Enclosing the natural occupation numbers of germylene

Germylene, GeH₂, lies in the yz plane, with z pointing from Ge along the bisector of its two equal bonds. It has Ge–H = 1.60 Å and ∠HGeH = 91°. Ĥ is the Coulomb Hamiltonian of 6 electrons (28 more are frozen) in 6 orbitals: 8a₁² 4b₂² 9a₁² of Hartree–Fock (RHF) in cc-pVDZ, and the 3 virtual combinations closest to the STO-3G space. Its rounded integrals define a finite-basis problem, not the continuum one. Energies are in mEh, with totals counted from E(RHF) = −2076.444 Eh. The Fock levels are 8a₁ −673 (67% on Ge), 4b₂ −435 (62% on H), 9a₁ −337 (79% on Ge), 4b₁ 94 (100% on Ge), 5b₂ 347 (62% on Ge) and 10a₁ 446 (54% on Ge). Percentages are uncertified weights of orbitals on sets of like atoms and, below, of vectors in excitations i → a of the RHF determinant (only the largest are listed).

ψ is the lowest of 56 ¹A₁ states (in C₂v), and n₁ ≥ … ≥ n₆ are the eigenvalues of its spin-summed one-electron density matrix. Given sharp floors L under its energy and β under the next level, bound them from the energies E and occupations of trial states φ: configuration interaction truncated by excitation rank. Bounds are rounded outwards. Widths are taken from the printed bounds; other table entries, intermediate steps and diagnostics use unrounded values.

As an exception, sums of occupations come from their rounded bounds. The margin (±) from Weyl's inequality is rounded up.

The second ¹A₁ level (90% 9a₁² → 4b₁²), rounded down, is β = 296. A verified Cholesky factorization of Ĥ − β plus a rank-one term proves that only ψ lies below it (this step needs the whole matrix, and is not timed below). A converged Temple bound gives L ≈ −40.5142. By Eckart, the angle between φ and ψ has sin²θ ≤ (E − L)/(β − L). Half of any orbital's occupation is a probability, sin²α, and no measurement separates two states by more than their angle, so α moves by at most θ. By min–max this holds for each n_k.

CISD lies 1.1878 above L, so θ ≤ arcsin √(1.1878/336.514) ≈ 0.05945. Its n₄ = 0.0312 has α = 0.1252, so ψ's lies between 2 sin²(0.1252 − θ) and 2 sin²(0.1252 + θ), in [0.008, 0.068]. Its n₃ = 1.9609 has α = 1.4306, so ψ's lies between 2 sin²(1.4306 − θ) and 2 sin²(1.4306 + θ), in [1.921, 1.987]. Weyl's inequality with the trace distance gives only n₄ = 0.0312 ± 0.119, which does not even prove it positive. The last column divides by the uncertified true n₄ = 0.0352.
φ | dimension | ms to find φ | E − L | θ ≤ | true θ (uncertified) | n₃ of φ | of ψ | n₄ of φ | of ψ | width/n₄
RHF | 1 | <0.1 | 40.5 | 0.355 | 0.21 | 2 | [1.759, 2] | 0 | [0, 0.241] | 6.8
CISD | 20 | 0.2 | 1.19 | 0.0595 | 0.027 | 1.9609 | [1.921, 1.987] | 0.0312 | [0.008, 0.068] | 1.7
CISDT | 36 | 0.3 | 1.08 | 0.0568 | 0.026 | 1.9610 | [1.923, 1.987] | 0.0313 | [0.009, 0.066] | 1.6
CISDTQ | 52 | 0.3 | 0.00860 | 0.00506 | 0.0018 | 1.9566 | [1.9536, 1.9596] | 0.0351 | [0.0325, 0.0379] | 0.15
CISDTQ5 | 55 | 0.3 | 0.00782 | 0.00483 | 0.0017 | 1.9567 | [1.9537, 1.9595] | 0.0351 | [0.0326, 0.0378] | 0.15

With CISDTQ5's θ ≤ 0.00483:
occupation | φ's natural orbital | in φ | α | in ψ
n₁ | 87% 8a₁ | 1.9812 | 1.4737 | [1.9792, 1.9831]
n₂ | 100% 4b₂ | 1.9727 | 1.4536 | [1.9703, 1.9749]
n₃ | 87% 9a₁ | 1.9567 | 1.4230 | [1.9537, 1.9595]
n₄ | 100% 4b₁ | 0.0351 | 0.1329 | [0.0326, 0.0378]
n₅ | 100% 5b₂ | 0.0300 | 0.1228 | [0.0277, 0.0324]
n₆ | 100% 10a₁ | 0.0244 | 0.1106 | [0.0222, 0.0266]

The weak occupations, from n₄ on, add up to [0.082, 0.097], while 6 less the others gives [0.082, 0.097]. Between 0.02 and 1.98, a common rule for choosing active orbitals, lie n₂ to n₆, and n₁ remains undecided. Lowering L by 0.1 would widen n₄ to [0.026, 0.046], by 1 to [0.012, 0.070] and by 10 to [0, 0.179].

Varying Ge–H, with new orbitals, CISDTQ5 gives:
Ge–H | E − L | β − L | θ ≤ | n₃ of φ | of ψ | n₄ of φ | of ψ
1.40 Å | 0.00393 | 327 | 0.00347 | 1.9588 (9a₁) | [1.9568, 1.9608] | 0.0358 (4b₁) | [0.0339, 0.0377]
1.60 Å | 0.00782 | 337 | 0.00483 | 1.9567 (9a₁) | [1.9537, 1.9595] | 0.0351 (4b₁) | [0.0326, 0.0378]
1.90 Å | 0.0205 | 328 | 0.00792 | 1.9452 (9a₁) | [1.939, 1.951] | 0.0510 (5b₂) | [0.046, 0.057]
2.20 Å | 0.0474 | 262 | 0.0135 | 1.9162 (9a₁) | [1.905, 1.927] | 0.0841 (5b₂) | [0.073, 0.096]
2.60 Å | 0.121 | 181 | 0.0259 | 1.8531 (4b₂) | [1.825, 1.879] | 0.1492 (10a₁) | [0.123, 0.178]